The head of the 1 ← 0 band of ²⁶Mg¹²C⁻

For the ⁴Σ⁻ state of ²⁶Mg¹²C⁻, with electron spin ignored, let ρ = r/(2.204 Å) > 0 be the scaled bond length and z = 1 − 1/ρ. At rotational quantum number J, in cm⁻¹,

H_J = 0.4228(−d²/dρ² + J(J + 1)/ρ²) + V, V = 105200z² − 132000z³ − 84000z⁴ − 97000z⁵ + 1400000z⁶.

The constant B = 0.4228 belongs to the reduced mass 8.2088 u. V was fitted to CCSD(T)/def2-TZVPPD energies from 1.90 to 2.82 Å (rms error 2 cm⁻¹ about its unrounded minimum) and made to keep a single well outside that range; the rounded numbers define H_J.

Its eigenvalues are E(v, J), v = 0, 1, …. The R branch has lines R(J) = E(1, J + 1) − E(0, J). Find a J at which they stop rising and turn back, and prove it. All claims are about this model, not about experiment.

Bounds, including derived ones, are rounded outwards (lower ones down, upper ones up). Widths come from the rounded bounds, not all of which are printed.

An uncertified grid solution has rotational constants B₀ = 0.419913 and B₁ = 0.414094. With m = J + 1 the lines are then near 412.61 + 0.834007m − 0.005819m², highest at J ≈ 70.7. The centrifugal term −4Dm³, with D = 0.4228²/105200 = 1.70×10⁻⁶, moves this to 63.4, and the grid's own lines peak at J = 62. A proof needs opposite signs for

R(62) − R(61) = E(1, 63) − E(1, 62) − E(0, 62) + E(0, 61),
R(63) − R(62) = E(1, 64) − E(1, 63) − E(0, 63) + E(0, 62).

Upper bounds alone decide neither. Sharp lower bounds up to v = 1 need a rough one on v = 2. Sturm's theorem gives V ≥ 62700(z + 0.007)² − 8 on z < 1. This Kratzer potential has the exact levels 62700·1.007²·(1 − g/n²) − 8, with g = 62700/0.4228 = 148297.067 and n = v + ½ + √(g + (J + ½)²). Hence E(2, 61) ≥ 2360.6 (n = 392.473483), E(2, 62) ≥ 2410.1 (n = 392.632435), E(2, 63) ≥ 2460.4 (n = 392.793886) and E(2, 64) ≥ 2511.4 (n = 392.957830).

At J = 63, the 2 functions ρ^(482 + k) exp(−470ρ), k = 0, 1, have Ritz values θ = 1875.01, 2264.11, rounded up. The residuals (H − θᵢ)φᵢ of the Ritz vectors have the Gram matrix

G ≈ [120.2, −45.05; −45.05, 447.1].

The distances to 2460.4 are d = 585.4, 196.3. Lehmann's lower bounds are the eigenvalues of the matrix form of Temple's formula,

θᵢδᵢⱼ − Gᵢⱼ/√(dᵢdⱼ) ≈ [1874.80, 0.13; 0.13, 2261.83],

namely E(0, 63) ≥ 1874.80 and E(1, 63) ≥ 2261.82.

The table's first two rows take their upper bounds from ρ^482 to ρ^483, times exp(−470ρ), and each later row adds one power at either end. Widths of enclosures are relative to 2B = 0.8456, the spacing of lines near the band's origin. Bounds that are not printed are kept to 7 decimals. Lehmann's times leave out optimizing the Kratzer potential and the exponents.

lower bounds | width of E(0, 63) | width of E(1, 63) | R(62) − R(61) | R(63) − R(62) | time
Kratzer | 4930% | 13700% | [−158, 158] | [−158, 158] | 300 ms
Lehmann, 2 functions | 25% | 271% | [−2.6, 2.7] | [−2.6, 2.5] | 20 ms
Lehmann, 4 functions | 0.42% | 262% | [−2.3, 2.3] | [−2.3, 2.3] | 20 ms
Lehmann, 6 functions | 0.033% | 0.64% | [−0.002, 0.010] | [−0.018, −0.006] | 30 ms
Lehmann, 8 functions | 7.1×10⁻⁵% | 0.033% | [0.00344, 0.00394] | [−0.01206, −0.01143] | 30 ms
Lehmann, 10 functions | 1.2×10⁻⁵% | 0.0011% | [0.003708, 0.003728] | [−0.011726, −0.011703] | 30 ms

Both signs are first decided with 8 functions. The last row gives

J | E(0, J) | E(1, J + 1) | R(J)
61 | [1773.2887235, 1773.2887236] | [2213.2754830, 2213.2754918] | [439.9867594, 439.9867683]
62 | [1823.7169863, 1823.7169864] | [2263.7074635, 2263.7074729] | [439.9904771, 439.9904866]
63 | [1874.9039088, 1874.9039089] | [2314.882670, 2314.882682] | [439.9787611, 439.9787732]

So the R branch of ²⁶Mg¹²C⁻ turns back at J = 62, about 27.4 cm⁻¹ above the band's origin. The rigid estimate 70.7 is 9 lines too late, and the corrected one, 63.4, is 1 line too late.

Gaps and ratios use the printed bounds unless stated. Intermediate decimals and uncertified values are each rounded from full precision.